Zero-point energy of HBCl⁺ with the exact kinetic energy

In HBCl⁺, let ρ₁ and ρ₂ be the vectors from the central B to H and Cl, in units of 1.17 and 1.592 Å, and θ the angle between them. Put uᵢ = 1/|ρᵢ|, zᵢ = 1 − uᵢ and d = cos θ + 1. With the commonest isotopes and the centre of mass removed, in cm⁻¹,

H = −12.22∇₁² − 0.1902∇₂² − (1.058∇₁ + 0.7773∇₂)² + V₁ + V₂ + (12.22u₁² + 0.1902u₂²)(1230d + 1290d²) + W,
V₁ = 150000z₁² + 28000z₁³ + 20000z₁⁶,
V₂ = 431000z₂² − 489000z₂³ + 10000000z₂⁶,
W = −8700z₁z₂.

The potential was fitted to B3LYP/def2-TZVPP gradients near equilibrium, except for the sixth powers, which were added to keep each Vᵢ above most of its quadratic term. The rounded numbers define H. Bound the lowest of its levels E₀ ≤ E₁ ≤ … with zero angular momentum. All claims are about this model, not about experiment.

Bounds, including any figure marked "at least", are rounded outwards (lower ones down, upper ones up), and the coefficients of inequalities in the safe direction. Gaps and percentages come from the printed bounds.

Three steps lead to a solvable operator below H. The term with the sum of gradients is the central B atom's kinetic energy, which is nonnegative and is dropped. By Sturm's theorem V₁ ≥ 135000z₁² and V₂ ≥ 346000z₂². And completing squares, −8700z₁z₂ ≥ −1210z₁² − 15700z₂².

At zero angular momentum ψ depends only on the lengths ρᵢ and on c = cos θ, and on ρ₁ρ₂ψ each −∇ᵢ² acts as −∂²/∂ρᵢ² + uᵢ²L², with L² = −∂_c(1 − c²)∂_c. What is left therefore separates, since both bonds see the same angular operator L² + 1230d + 1290d². Its lowest levels λ are at least 50.09 and 153.98, as found in Legendre polynomials with the potential among high degrees replaced by its minimum.

Each bond is then a Kratzer problem k(−∂²/∂ρ² + λu²) + Dz², with levels D(1 − g/n²) for g = D/k and n = v + ½ + √(g + λ + ¼), v = 0, 1, …. For B–H, k = 12.22 and D = 135000 − 1210 = 133790, so g ≈ 10948.4 and the lowest has n − √g ≈ 0.740275 and an energy of at least 1873.18. For B–Cl, k = 0.1902 and D = 346000 − 15700 = 330300, so g ≈ 1736590 and the lowest has n − √g ≈ 0.519100 and an energy of at least 260.06. Adding the two bonds' energies at the same λ, for quanta (v₁, v₂, angular), gives E₀ ≥ 2133.24 from (0, 0, 0), E₁ ≥ 2633.37 from (0, 1, 0), E₂ ≥ 3132.36 from (0, 2, 0) and E₃ ≥ 3381.54 from (0, 0, 1) (100 ms).

That bound on E₀ is 539 under the best upper bound below, or 20% of E₀. In the best trial state below (uncertified), the central atom's kinetic energy accounts for 336 of it, the lowered stretching curves for 128 and the cross terms for 18; the other 57 is gained by relaxing the state.

Temple's inequality needs a bound on E₁ above E₀ ≈ 2671.8, and 2633.37 is below it. Call the separable operator H₀. The levels of H₀ + t(H − H₀) rise with t, so a lower bound at one t holds at all larger t, and for H. If at some t a level's Ritz value is under the known bound on the next, Lehmann's method bounds that level and all lower ones from below. Starting from the separable state (0, 2, 0), with 520 functions (24 s):

t | known | Ritz value of the level beneath, at this t | new bounds
0.34 | E₂ ≥ 3132.36 | 3084.0 | E₁ ≥ 3083.9

Now take ρ₁^106.3 exp(−106ρ₁) ρ₂^737.9 exp(−737ρ₂) (1 − cos θ)^44 times a polynomial in ρ₁, ρ₂ and cos θ. All integrals are rational multiples of its norm (3.1 s). The Ritz energy ε is an upper bound, and with E₁ ≥ 3083.9 and the variance σ², Temple's lower bound is ε − σ²/(3083.9 − ε), provided that the denominator is positive.

degree | functions | ε | σ² | Temple's bound | gap/E₀
0 | 1 | 2684 | 46110 | 2568 | 4.3%
2 | 10 | 2672.1 | 1610 | 2668.1 | 0.15%
4 | 35 | 2671.77 | 47.63 | 2671.64 | 0.0049%
6 | 84 | 2671.7587 | 0.8164 | 2671.7566 | 7.9×10⁻⁵%
8 | 165 | 2671.75861 | 0.01107 | 2671.75857 | 1.5×10⁻⁶%
10 | 286 | 2671.75861 | 0.0001484 | 2671.75859 | 7.5×10⁻⁷%

So 2671.75859 ≤ E₀ ≤ 2671.75861 for HBCl⁺. The harmonic frequencies of this H are 2853.4, 1122.5, 694.0 and 694.0, and half their sum, 2681.95, is too high by at least 10. The best state has ⟨z₁⟩ = 0.0125, ⟨z₂⟩ = 0.00270 and ⟨d⟩ = 0.022, uncertified.

Gaps and ratios use the printed bounds unless stated. Intermediate decimals and uncertified values are each rounded from full precision, but the half sum and the gain from relaxing use the printed ones. The final lower bound is the row of degree 10.